Replacing the long-range repulsion in a C₁₂H₁₀ non-Kekulé diradical with two hexagons by a short-range lower bound

The molecule is C₁₂H₁₀, with the SMILES [CH2]c1cc([CH2])c2ccccc2c1. Its 12 carbons, numbered in that order, have one π orbital each, and the 13 bonds are 1–2–3–4–5, 6–7–…–12, 2–12, 4–6 and 6–11. The Hamiltonian is H = −t Σ hᵢⱼ + U Σ nᵢ↑nᵢ↓ + Σ Vᵢⱼ(nᵢ − 1)(nⱼ − 1), where hᵢⱼ = Σσ (c†ᵢσ cⱼσ + h.c.) hops along a bond. Here t = 2.4 eV and U = 11.26 eV. The geometry is idealized as flat, with bonds of 1.4 Å, regular rings and radial bonds from the rings. The last sum has each pair of atoms once. At r Å apart, Vᵢⱼ is Ohno's form U/√(1 + (Ur/14.4)²) rounded to 0.01 eV, which at the shortest distances gives 7.59 eV at 1.40 Å, 5.25 eV at 2.425 Å and 4.68 eV at 2.80 Å.

E₀ is the lowest energy of this finite Pariser–Parr–Pople model with 12 π electrons. How much of the repulsion can a short-range model keep, while staying below it as an operator?

Bounds are rounded outwards (lower ones down, upper ones up), and the uniform repulsion W is rounded down. Errors come from the printed numbers.

Up to one-body terms the repulsion is ½Σᵢⱼ Vᵢⱼnᵢnⱼ, with Vᵢᵢ = U. Some of its rows are:
atom 1: 11.26, 7.59, 5.25, 3.67, 2.87, 3.28, 2.51, 2.20, 2.31, 2.87, 3.67, 5.25
atom 2: 7.59, 11.26, 7.59, 5.25, 3.67, 4.68, 3.28, 2.77, 2.87, 3.67, 5.25, 7.59
atom 3: 5.25, 7.59, 11.26, 7.59, 5.25, 5.25, 3.67, 2.87, 2.77, 3.28, 4.68, 5.25
atom 4: 3.67, 5.25, 7.59, 11.26, 7.59, 7.59, 5.25, 3.67, 3.28, 3.67, 5.25, 4.68
atom 5: 2.87, 3.67, 5.25, 7.59, 11.26, 5.25, 4.68, 3.28, 2.77, 2.87, 3.67, 3.28
atom 6: 3.28, 4.68, 5.25, 7.59, 5.25, 11.26, 7.59, 5.25, 4.68, 5.25, 7.59, 5.25

Put xᵢ = nᵢ − 1, so that Σxᵢ = 0; all eigenvalues below are on such neutral vectors. If V − W is positive semidefinite on them, dropping ½x·(V − W)x can only lower the energy. This is Onsager's argument, and it leaves the repulsion W and a one-body potential. The simpler model's ground state, tried in the full H, also gives an upper bound. A uniform on-site W can be as large as V's least eigenvalue, 1.593 eV, whose charge pattern is (0.03, −0.24, 0.23, −0.38, 0.11, 0.51, −0.28, 0.19, −0.19, 0.22, −0.45, 0.25). With W = 1.59 eV, the dropped term's mean in H's numerical ground state is spread over V's eigenvectors as follows.

eigenvalue v | ⟨x²⟩ along it | ½(v − 1.59)⟨x²⟩
1.593 | 0.8043 | 0.001
2.107 | 0.6914 | 0.179
2.392 | 0.5681 | 0.228
2.780 | 0.5381 | 0.320
3.259 | 0.5071 | 0.423
4.758 | 0.3184 | 0.504
5.440 | 0.2926 | 0.563
7.239 | 0.2108 | 0.595
9.229 | 0.2060 | 0.787
13.694 | 0.1183 | 0.716
18.824 | 0.0668 | 0.576

A small semidefinite program then chooses, for each of three ranges, a W that is positive semidefinite on neutral vectors and makes that mean nearly least, and V − W ⪰ 0 is checked exactly after rounding. The longest-ranged W is not shown. The table has each entry where some W isn't 0.

atom or pair | V | W on-site | W up to one bond
1 | 11.26 | 5.24 | 5.36
2 | 11.26 | 0.68 | 4.18
3 | 11.26 | 3.44 | 3.66
4 | 11.26 | 0.37 | 4.31
5 | 11.26 | 5.27 | 6.39
6 | 11.26 | 1.79 | 3.90
7 | 11.26 | 1.14 | 3.43
8 | 11.26 | 2.84 | 5.43
9 | 11.26 | 0.90 | 4.92
10 | 11.26 | 3.25 | 3.85
11 | 11.26 | 0.23 | 3.95
12 | 11.26 | 3.49 | 4.39
1–2 | 7.59 | 0 | 1.68
2–3 | 7.59 | 0 | 1.08
2–12 | 7.59 | 0 | 1.37
3–4 | 7.59 | 0 | 0.99
4–5 | 7.59 | 0 | 2.03
4–6 | 7.59 | 0 | 1.20
6–7 | 7.59 | 0 | 0.82
6–11 | 7.59 | 0 | 1.25
7–8 | 7.59 | 0 | 1.48
8–9 | 7.59 | 0 | 1.99
9–10 | 7.59 | 0 | 1.29
10–11 | 7.59 | 0 | 1.10
11–12 | 7.59 | 0 | 1.31

Each interacting model's energy is certified by Barta's inequality in Lieb's cone of spin-reflection-positive states, in about 15 s. The best determinant found, with Sᶻ = 1, gives −25.246 eV, which is 1.295 eV above the last row's upper bound. Errors are measured from that bound, as shares of this correlation energy.

W | largest eigenvalue of V − W | dropped term's mean in H's state | Σ⟨nᵢ↑nᵢ↓⟩ in the simpler model | E₀ ≥ | E₀ ≤ | lower bound's error
none (Hartree) | 18.82 | 8.328 | degenerate | −36.510 | – | 770%
uniform on-site | 17.23 | 4.892 | 2.54 | −32.273 | −25.462 | 443%
on-site | 16.56 | 3.870 | 2.40 | −31.027 | −25.748 | 346%
up to one bond | 11.83 | 1.716 | 2.28 | −28.411 | −26.358 | 144%
up to two bonds | 7.15 | 0.745 | 2.22 | −27.333 | −26.488 | 61%
all of V | 0.00 | 0.000 | 2.16 | −26.542 | −26.541 | –

Cutting V off in the fluctuations x, while keeping the one-body potential, isn't safe. Taking U alone or U and the bonds' Vᵢⱼ as W leaves least eigenvalues of −9.67 and −11.82 eV in V − W, and gives energies of about −15.307 and −36.551 eV, the first of which is above E₀.